Entropy of the lattice gas with at most three particles to a bond on the square lattice

The infinite square lattice has a site at each integer (x,y). Bonds join sites that differ by (1,0) or (0,1). Each site holds n = 0 to 3 particles, and cᵢⱼ is 1 if nᵢ + nⱼ > 3 and otherwise 0. The Boltzmann weight has a factor (1 − cᵢⱼ) for each bond. Bound κ = lim Z^(1/N), where Z sums these weights on a rectangle of N sites with free boundaries. The entropy per site is ln κ.

Bounds are rounded outwards (lower ones down, upper ones up), and the gaps between them come from the printed numbers.

Let λₙ and μₙ be the growth factors of Z per row on an open strip and on a cylinder, with rows of n sites. Building Z column by column instead uses a matrix S that is symmetric, because the weights are mirror symmetric. Rayleigh's principle for S, with half of a strip as trial vector, gives κ^(n−m) ≥ λₙ/λₘ for odd m < n, and tr Sⁿ gives κⁿ ≤ μₙ for even n (Calkin–Wilf).

Each growth factor is the top eigenvalue of a transfer matrix T. Rows equivalent under spatial symmetry form one class. Entry (i, j) sums the weights of all rows of class j that can follow one of class i. Rows that are forbidden, or that nothing can follow, are left out.

Strip of 1, on 0, 1, 2, 3: T = [1 1 1 1; 1 1 1 0; 1 1 0 0; 1 0 0 0] has the characteristic factor x³ − 3x² + 1, so λ₁ ≈ 2.8794.
Strip of 2, on 00, 01, 02, 03, 11, 12: T = [1 2 2 2 1 2; 1 2 2 1 1 2; 1 2 1 1 1 1; 1 1 1 1 0 0; 1 2 2 0 1 2; 1 2 1 0 1 1] has the characteristic factor x⁴ − 7x³ − 6x² + 15x + 12, so λ₂ ≈ 7.5048. Closing it changes nothing, so μ₂ = λ₂.
Cylinder of 3, on 000, 001, 002, 003, 011, 012, 111, 112: T = [1 3 3 3 3 6 1 3; 1 3 3 2 3 6 1 3; 1 3 2 2 3 4 1 2; 1 2 2 2 1 2 0 0; 1 3 3 1 3 6 1 3; 1 3 2 1 3 4 1 2; 1 3 3 0 3 6 1 3; 1 3 2 0 3 4 1 2] maps (46, 45, 37, 20, 44, 36, 43, 35) to (848, 828, 684, 366, 808, 664, 788, 644), so 366/20 ≤ μ₃ ≤ 684/37. Numerically, μ₃ ≈ 18.409.

Each eigenvalue lies between a Rayleigh quotient and the largest ratio (Tv)ᵢ/vᵢ of a positive vector (Collatz–Wielandt), and what follows uses those enclosures unrounded, or the exact values. The table takes the best m, and gives the least gap so far in ln κ over the entropy, Δ ≈ 0.975 per site. The time at n = 5 includes finding μ₅.
n | m | κ ≥ | κ ≤ | gap/Δ | time
2 | 1 | 2.6063 | 2.7395 | 5.1% | <0.01 s
3 | 1 | 2.6285 | – | 4.2% | <0.01 s
4 | 3 | 2.6498 | 2.6531 | 0.13% | <0.01 s
5 | 3 | 2.6501 | – | 0.12% | 0.02 s
6 | 5 | 2.65057 | 2.65073 | 0.0062% | 0.06 s
7 | 5 | 2.65058 | – | 0.0058% | 0.06 s
8 | 7 | 2.6505939 | 2.6506031 | 0.00036% | 2 s
9 | 7 | 2.6505940 | – | 0.00035% | 2 s

Parity matters here: λ₃/λ₂ = 2.65083 exceeds κ and μ₃^(1/3) = 2.640 is below κ. The trial vector may also weight the states 0, 1, 2, 3 along each side of the strip: (5, 5, 4, 2) lifts √(λ₃/λ₁) from 2.62851 to 2.65013, and (4, 4, 3, 2) lifts √(λ₅/λ₃) from 2.650191 to 2.650584.

Altogether 2.6505940 ≤ κ ≤ 2.6506031, so 0.9747837 ≤ ln κ ≤ 0.9747872. With activities exp(∓0.005) for state 3, μ₈ gives κ ≤ 2.6504269 and κ ≤ 2.6507804. By convexity, with κ ≥ 2.6505940, its share ρ of the sites obeys 0.0126 ≤ ρ ≤ 0.0141.